When does a Dirac level dive? Critical couplings of the softened and screened field (2 + r)/(2(r + 0.3)(1 + r)) in two dimensions

In the continuum in two dimensions (ħ = c = 1, unit mass), the radial Dirac equations are G′ + κG/r = (1 + E − V)F and F′ − κF/r = (1 − E + V)G. Here V = −ζf, with f = (2 + r)/(2(r + 0.3)(1 + r)). For κ = −1/2, 1/2 and −3/2, bound the ζ at which the lowest level reaches the lower continuum, E = −1. Errors are relative to that ζ.

Bounds are rounded outwards (lower ones down, upper ones up). Errors come from the printed numbers.

At E = −1, eliminating F leaves the form ∫[(G′ + κG/r)²/(ζf) + (2 − ζf)G²] dr, which is positive until the level dives. Completing the square with any y(r) gives ζ ≥ inf L, where L = (2 + y′ − 2κy/r)/((1 + y²)f). Setting the form to zero for a trial G, with averages in G², gives ζ ≤ (1 + √(1 + PK))/P, with P = ⟨f⟩ and K = ⟨(G′/G + κ/r)²/f⟩. From a simple start, and with coefficients from convex optimization, each step adds the term that does best and can be rounded and proved in interval arithmetic, with near ties going to the shorter formula. A few of the others, picked by rank, are compared with it, using unrounded and uncertified optima. The tables give L at a few radii, the lower bound's error, and the time to round and prove it. Errors are measured from the middle of a validated node count's interval.

Take κ = −1/2.
1. With y = 0.6, L = (2 + 0.6/r)/(1.36f) ≥ 1.97, tightest at r ≈ 0.25.
2. Adding ln(1 + 5r) removes 95% of the error. That gain would be 98% as large with r/(1 + r) and 45% with r/√(0.04 + r²). With y = 0.006 + 0.64 ln(1 + 5r), y′ + y/r = 0.006/r + 0.64(ln(1 + 5r)/r + 5/(1 + 5r)) and L ≥ 2.629, tightest at r ≈ 0.43.
3. Adding r/(0.5 + r) removes 88% of the error. That gain would be 88% as large with r/(0.25 + r²) and 9.6% with r/(0.0025 + r²). With y = 0.009 + 1.18 ln(1 + 5r) − 17r/(13(0.5 + r)), y′ + y/r = 0.009/r + 1.18(ln(1 + 5r)/r + 5/(1 + 5r)) − 68(1 + r)/(13(1 + 2r)²) and L ≥ 2.6607, tightest at r ≈ 0.13 and 0.71.
4. Adding r e^(−2r) removes 81% of the error. That gain would be 92% as large with r/√(1 + r²) and 62% with r/√(0.25 + r²). With y = 0.0004 + 1.567 ln(1 + 5r) − 2.402r/(0.5 + r) + 0.3877r e^(−2r), y′ + y/r = 0.0004/r + 1.567(ln(1 + 5r)/r + 5/(1 + 5r)) − 9.608(1 + r)/(1 + 2r)² + 0.7754(1 − r)e^(−2r) and L ≥ 2.66423, tightest at r ≈ 0.17 and 0.62.
A node count gives 2.665042 < ζ < 2.665043.
step | L(0.03) | L(0.13) | L(0.33) | L(0.72) | L(2) | error | time
1 | 5.42 | 2.22 | 2.02 | 2.69 | 5.83 | 26% | 10 ms
2 | 2.643 | 2.660 | 2.635 | 2.665 | 3.131 | 1.4% | 50 ms
3 | 2.6965 | 2.6608 | 2.6626 | 2.6608 | 2.7255 | 0.16% | 0.1 s
4 | 2.66442 | 2.66438 | 2.66500 | 2.66448 | 2.66999 | 0.030% | 0.3 s
G = √r e^(−2.2r) has P ≈ 1.36392 and K = ⟨2.2²/f⟩ ≈ 4.43017, so ζ ≤ 2.679 (0.52%).

Take κ = 1/2.
1. With y = −0.6, L = (2 + 0.6/r)/(1.36f) ≥ 1.97, tightest at r ≈ 0.25.
2. Adding 1/√r removes 91% of the error. That gain would be 93% as large with r/(0.1 + r). With y = 1.2 − 0.957/√r, y′ − y/r = −1.2/r + 1.4355/r^(3/2) and L ≥ 3.41, tightest at r ≈ 0.11 and 0.60.
3. Adding r e^(−2r) removes 72% of the error. That gain would be 93% as large with r/(0.25 + r²). With y = 1.62 − 1.046/√r − 1.41r e^(−2r), y′ − y/r = −1.62/r + 1.569/r^(3/2) + 2.82r e^(−2r) and L ≥ 3.511, tightest at r ≈ 0.11, 0.42 and 1.2.
A node count gives 3.54986 < ζ < 3.54987.
step | L(0.03) | L(0.13) | L(0.33) | L(0.73) | L(2) | error | time
1 | 5.42 | 2.22 | 2.02 | 2.71 | 5.83 | 45% | 10 ms
2 | 4.05 | 3.43 | 3.51 | 3.45 | 5.17 | 3.9% | 80 ms
3 | 4.010 | 3.515 | 3.521 | 3.535 | 3.780 | 1.1% | 0.1 s
G = r^(3/2) e^(−3.4r) has P ≈ 1.05037 and K = ⟨(2/r − 3.4)²/f⟩ ≈ 6.38062, so ζ ≤ 3.595 (1.3%). G = r^(5/2) e^(−7.8√r) has P ≈ 1.02179 and K = ⟨(3/r − 3.9/√r)²/f⟩ ≈ 5.81934, so ζ ≤ 3.5581 (0.23%).

Take κ = −3/2.
1. With y = 0.8, L = (2 + 2.4/r)/(1.64f) ≥ 3.96, tightest at r ≈ 0.45.
2. Adding r/(1 + r) removes 96% of the error. That gain would be 98% as large with e^(−r). With y = 0.09 + 2.023r/(1 + r), y′ + 3y/r = 0.27/r + 2.023(4 + 3r)/(1 + r)² and L ≥ 4.525, tightest at r ≈ 0.19 and 0.72.
3. Adding r/(1 + r²) removes 53% of the error. That gain would be 85% as large with √r. With y = 0.094 + 2.37r/(1 + r) − 0.284r/(1 + r²), y′ + 3y/r = 0.282/r + 2.37(4 + 3r)/(1 + r)² − 0.568(2 + r²)/(1 + r²)² and L ≥ 4.538, tightest at r ≈ 0.28 and 0.96.
A node count gives 4.54949 < ζ < 4.54950.
step | L(0.1) | L(0.26) | L(0.49) | L(0.87) | L(2) | error | time
1 | 6.64 | 4.28 | 3.98 | 4.42 | 6.73 | 13% | 10 ms
2 | 4.634 | 4.533 | 4.537 | 4.533 | 4.926 | 0.54% | 50 ms
3 | 4.708 | 4.540 | 4.542 | 4.539 | 4.658 | 0.25% | 0.2 s
G = r^(3/2) e^(−3.4r) has P ≈ 1.05037 and K = ⟨3.4²/f⟩ ≈ 12.7843, so ζ ≤ 4.569 (0.43%). G = r^(5/2) e^(−7.9√r) has P ≈ 1.040115 and K = ⟨(1/r − 3.95/√r)²/f⟩ ≈ 12.45099, so ζ ≤ 4.5525 (0.066%).

The local and trial bounds alone prove that κ = −1/2 dives before κ = 1/2, and prove that κ = 1/2 dives before κ = −3/2.